Rabi-coupled bosons on the nbo net at filling 1/2

Each site of the infinite nbo net (the face and edge centres of a cubic lattice, with square-planar bonds) holds any number of bosons a and b, with n = n_a + n_b. A site has 4 neighbours.
H = −Σ_⟨ij⟩ K_ij + Σ u_i, with K_ij = a_i†a_j + b_i†b_j + h.c. and u = 20n_a(n_a − 1) + 20n_b(n_b − 1) + 20n_a n_b − 4(a†b + b†a).
Bound e, the lowest energy per site at mean density ⟨n⟩ = 1/2.

Bounds and percentage ranges are rounded outwards (lower ends down, upper ends up). Gaps and other percentages come from the printed numbers.

Anderson's bound writes H as a sum of overlapping cluster Hamiltonians h, each at least its lowest level. A chemical potential handles the density: replacing u by v = u + 2.2n shifts e by 1.1. Each h conserves N = Σ n, so small N can be diagonalized (levels at or near the minimum are rounded down, to certified floors). For the tail of large N, h is bounded by a sum of one-site floors, since ±K_ij ≤ n_i + n_j, and minimizing over the composition, with a†b + b†a ≤ n, gives u ≥ 15n² − 24n.
A bond has h = −K₁₂ + ¼(v₁ + v₂). On |b, b⟩, |a, b⟩, |a, a⟩, |b², 0⟩, |ab, 0⟩, |a², 0⟩ (symmetrized) it is [1.1, −√2, 0, −2, 0, 0; −√2, 1.1, −√2, 0, −2, 0; 0, −√2, 1.1, 0, 0, −2; −2, 0, 0, 11.1, −√2, 0; 0, −2, 0, −√2, 6.1, −√2; 0, 0, −2, 0, −√2, 11.1]. For N = 0…2 the lowest levels are 0, −1.4501, −1.435. For whole n the floor is 3.75n² − 6.45n ≥ 5n − 7.9 on each end, so h ≥ 5N − 15.8, which is at least −0.8 from N = 3 on. So e ≥ −1.1 + 2 × (−1.4501) ≥ −4.001.

For the star of bonds around a site, let h be 0.52u + 2.48n at the centre, plus the mean of 0.48u + 2.3n − 2K over its 4 neighbours. For N = 0…7 the lowest levels are 0, −0.764, −0.9988, −0.997, −0.757, 0.044, 2.718, 5.692. For whole n the floor is 7.8n² − 12n ≥ 3n − 7.2 on the centre and 1.8n² − 2.805n ≥ 3n − 4.41 on each of 4 tips, so h ≥ 3N − 24.84, which is at least −0.84 from N = 8 on. The stars add up to H with u replaced by u + 4.78n, so e ≥ −2.39 − 0.9988 ≥ −3.389.

Trial states bound e from above. The best Gutzwiller product of one-site states that was found has probabilities P(0), P(1), … ≈ 0.506, 0.489, 0.005, <0.001, … with |⟨a⟩| = 0.40 and |⟨b⟩| = 0.40. From its unrounded amplitudes, on-site energy −1.8506 and hopping −1.2986 give e ≤ −3.149. Products of clusters of 2 sites, holding 1/4 of the bonds, give −3.169. Those of 4 sites, holding 3/8 of the bonds, give −3.179.

In the table, a cluster's bonds first have equal weights within a class, each with its share of its ends. Then each u, n and bond gets its own weight. The chemical potential is optimized for every entry. Sectors up to the listed N are certified one by one, on symmetric states, which hold the lowest level by Perron–Frobenius. Gaps from the reweighted bounds to −3.179 are relative to T = 1.32, the size of the hopping energy in the cluster product.
clusters | sites | N ≤ | states in the largest sector | e ≥ (equal) | e ≥ (reweighted) | gap | seconds
bonds | 2 | 18 | 670 | −4.001 | −4.001 | 62% | 0.3
pairs of adjacent bonds | 3 | 5 | 136 | −3.541 | −3.541 | 27% | 0.1
stars | 5 | 8 | 1813 | −3.389 | −3.388 | 16% | 0.5
hexagons | 6 | 9 | 14450 | −3.460 | −3.460 | 21% | 2

For the stars, leaving the weights of n or of u unoptimized gives −3.389 or −3.388. With all weights free, also making equivalent sites agree on every P(n) up to n = 4 adds nothing visible. At the reweighted optimum (−3.388) the 5-site cluster has N = 2 and 3 with weights 0.50 and 0.50, and P(n) ≈ 0.505, 0.490, 0.005, <0.001, … on a site of degree 4, against 0.506, 0.489, 0.005, <0.001, … in the cluster product. Thus −3.388 ≤ e ≤ −3.179, and the Gutzwiller bound is too high by 2.2% to 19% of T.

With the hopping scaled by s, using reweighted stars:
s | e ≥ | Gutzwiller e ≤
1/4 | −2.318 | −2.259
1/2 | −2.657 | −2.536
3/4 | −3.015 | −2.833
5/4 | −3.776 | −3.482
3/2 | −4.176 | −3.832
2 | −5.007 | −4.577
As e is concave in s, the true hopping energy at s = 1 is at least (−5.007 + 3.179)/1 = −1.828 and at most (−3.179 + 2.318)/0.75 = −1.148.